Six strictly correlated electrons in a row of three model atoms

On a continuous line, the density ρ is a sum of normalized peaks, with weights 1.9 for exp(−2|x|), 2.1 for exp(−2|x − 6|) and 2 for exp(−|x − 9|). Pairs at distance d repel with w = exp(−d/4). V is the least mean repulsion of any plan, a joint distribution of the six positions with density ρ.

Bounds on the repulsion are rounded outwards (lower ones down, upper ones up). Gaps come from the printed numbers.

Let N(x) be the mean number to the left of x. For falling, convex w, Seidl's plan is optimal (Colombo, De Pascale and Di Marino): draw t uniformly from (0, 1), and put the electrons where N(x) = t, t + 1, t + 2, t + 3, t + 4 and t + 5. It keeps the count in every interval as steady as whole numbers allow. Here the electrons' territories meet at x = 0.03, 4.75, 6.00, 7.02 and 9.00.

To bound its energy, cut t into K equal slices. Since w is convex, a pair's mean repulsion in a slice is at least w at its mean distance (Jensen), and at most the chord of w there, drawn across all distances that the positions' ranges allow (w at the least, if they are unbounded). For K = 5, with the chords from unrounded positions:
t | ranges of the positions | mean positions | repulsion ≥ | ≤
0 to 0.2 | −∞ to −0.78, 0.03 to 0.15, 4.75 to 5.33, 6.00 to 6.10, 7.02 to 7.59, 9.00 to 9.23 | −1.28, 0.09, 5.09, 6.05, 7.29, 9.11 | 5.610 | 5.845
0.2 to 0.4 | −0.78 to −0.43, 0.15 to 0.32, 5.33 to 5.59, 6.10 to 6.23, 7.59 to 8.12, 9.23 to 9.51 | −0.5860, 0.2320, 5.4735, 6.1638, 7.8681, 9.3619 | 5.731 | 5.748
0.4 to 0.6 | −0.43 to −0.23, 0.32 to 0.58, 5.59 to 5.77, 6.23 to 6.40, 8.12 to 8.50, 9.51 to 9.92 | −0.3244, 0.4375, 5.6864, 6.3096, 8.3214, 9.7012 | 5.654 | 5.668
0.6 to 0.8 | −0.23 to −0.09, 0.58 to 1.12, 5.77 to 5.90, 6.40 to 6.64, 8.50 to 8.78, 9.92 to 10.61 | −0.154, 0.801, 5.836, 6.509, 8.648, 10.224 | 5.474 | 5.495
0.8 to 1 | −0.09 to 0.03, 1.12 to 4.75, 5.90 to 6.00, 6.64 to 7.02, 8.78 to 9.00, 10.61 to ∞ | −0.028, 2.903, 5.950, 6.810, 8.896, 11.610 | 5.158 | 5.817

Averaging over the slices, with the last upper bound standing for V in gap/V:
K | V ≥ | V ≤ | gap/V | time
1 | 5.47 | 7.27 | 32% | 0.02 s
2 | 5.49 | 6.16 | 12% | 0.02 s
5 | 5.5254 | 5.7146 | 3.4% | 0.05 s
20 | 5.5490 | 5.5753 | 0.47% | 0.2 s
100 | 5.5512 | 5.5546 | 0.061% | 0.8 s
500 | 5.55150 | 5.55197 | 0.0085% | 4 s

The dual certificate is the Kantorovich potential u, whose slope at x is the leftward force from the other electrons when one is at x. With u(−∞) = 0, uncertified and from unrounded positions:
x | ρ | N(x) | the others | u′ | u
−2 | 0.035 | 0.017 | 0.0, 4.8, 6.0, 7.1, 9.0 | 0.27 | 1.09
−1 | 0.26 | 0.129 | 0.1, 5.2, 6.1, 7.4, 9.1 | 0.34 | 1.39
0 | 1.9 | 0.950 | 4.4, 6.0, 6.9, 9.0, 12.0 | 0.22 | 1.74
1 | 0.26 | 1.772 | −0.1, 5.9, 6.6, 8.7, 10.5 | 0.01 | 1.74
2 | 0.036 | 1.884 | 0.0, 5.9, 6.8, 8.9, 11.2 | 0.09 | 1.78
3 | 0.012 | 1.903 | 0.0, 6.0, 6.8, 8.9, 11.3 | 0.19 | 1.92
4 | 0.046 | 1.926 | 0.0, 6.0, 6.9, 8.9, 11.6 | 0.29 | 2.16
5 | 0.30 | 2.060 | −1.4, 0.1, 6.0, 7.2, 9.1 | 0.31 | 2.48
6 | 2.1 | 3.000 | 0.0, 4.7, 7.0, 9.0, 17.4 | 0.09 | 2.78
7 | 0.42 | 3.993 | 0.0, 4.7, 6.0, 9.0, 14.0 | −0.18 | 2.71
8 | 0.41 | 4.349 | −0.5, 0.3, 5.5, 6.2, 9.4 | −0.19 | 2.48
9 | 1.0 | 4.997 | 0.0, 4.7, 6.0, 7.0, 15.0 | −0.33 | 2.30
10 | 0.37 | 5.632 | −0.2, 0.6, 5.8, 6.4, 8.6 | −0.41 | 1.89
11 | 0.14 | 5.865 | 0.0, 1.6, 5.9, 6.7, 8.9 | −0.34 | 1.51
12 | 0.050 | 5.950 | 0.0, 4.4, 6.0, 6.9, 9.0 | −0.29 | 1.19
13 | 0.018 | 5.982 | 0.0, 4.6, 6.0, 7.0, 9.0 | −0.23 | 0.93

Moving the peaks, with their shapes fixed (K = 200):
centres | V ≥ | V ≤
0, 3, 4.5 | 8.1191 | 8.1213
0, 4.5, 6.75 | 6.6263 | 6.6280
0, 9, 13.5 | 4.2005 | 4.2020
0, 12, 18 | 3.4510 | 3.4525